Barta's bound for the Heisenberg model on an 11-site fragment of the honeycomb lattice

For 11 spins 1/2, H = Σ Sᵢ·Sⱼ over 10 bonds: 1–2, 2–4, 3–5, 4–5, 4–6, 6–7, 7–8, 7–10, 8–11, 9–10. Bound the lowest energy E with total Sᶻ = 1/2, and the step from E to the lowest energy with Sᶻ = 3/2.

Bounds are rounded outwards (lower ones down, upper ones up) unless marked “about”. Errors and the step's range come from the printed bounds.

Rotating the sublattice {2,5,6,8,10} by π about z (Marshall) makes every exchange element −1/2, so E ≥ min Hψ/ψ for any ψ > 0 on the 462 configurations with 5 spins down. By Lieb–Mattis the ground state has spin (6 − 5)/2 = 1/2, so E is its energy. If a counts antiparallel bonds, ψ = 1 has Hψ/ψ = 2.5 − a. As a is at most 10 and averages 10×2×5×6/(11×10) = 60/11, −7.5 ≤ E ≤ −2.954.

Take ψ = tᵃ with t = 1.37. Exchanging an antiparallel bond's spins adds −½t^(the change in a) to the diagonal energy. The worst configuration at each a:
a | configurations | down spins of the worst | Hψ/ψ
10 | 1 | {2,5,6,8,10} | −2.5 − ½(4t⁻¹ + 6t⁻³) ≥ −5.127
9 | 10 | {2,5,6,8,9} | −2 − ½(t + 5t⁻¹ + 3t⁻³) ≥ −5.094
8 | 30 | {2,3,6,8,9} | −1.5 − ½(2t + 6t⁻¹) ≥ −5.060
7 | 68 | {2,4,5,8,10} | −1 − ½(t³ + 2t + 4t⁻¹) ≥ −5.116
6 | 119 | {2,4,5,8,9} | −0.5 − ½(t³ + 4t + t⁻¹) ≥ −4.891
5 | 112 | {1,3,6,7,8} | −½(2t³ + 3t) ≥ −4.627
4 | 72 | {2,4,6,7,8} | 0.5 − ½(2t³ + 2t) ≥ −3.442
3 | 44 | {1,2,4,6,9} | 1 − ½(2t³ + t) ≥ −2.257
2 | 4 | {1,2,4,5,6} | 1.5 − ½(t³ + t) ≥ −0.471
1 | 2 | {1…5} | 2 − ½(t³) ≥ 0.714
So E ≥ −5.127. Raising t worsens the row a = 7, and lowering it a = 10. Numerically, those values of a hold 21% and 13% of the true state's weight.

For comparison, H is the sum of the stars of 2 bonds around {2,5,6,8,10}, with the minima −(2 + 2)/4, so E ≥ −5×1 = −5.

The eigenvector certifies −4.60840 ≤ E ≤ −4.60839. Barta's and Rayleigh's bounds, each optimized, with parameters counted after symmetry and errors relative to that upper end:
  tᵃ (1 parameter): −5.121 (11%) and −4.258 (7.6%)
  a factor per bond and site (6 parameters): −4.802 (4.2%) and −4.528 (1.7%)
  + pairs at distance 2 (10 parameters): −4.762 (3.3%) and −4.590 (0.40%)
  + all pairs (14 parameters): −4.689 (1.7%) and −4.6045 (0.084%)
Rayleigh's best t is about 1.736, and at its unrounded value Barta's bound is about −7.8.

With 4 spins down, such functions give [−3.919, −3.85]. So by them alone the step lies between −3.919 + 4.6045 = 0.6855 and −3.85 + 4.689 = 0.839. That sector's eigenvector certifies [−3.85293, −3.85292], and the two eigenvectors narrow the difference to [0.75546, 0.75548].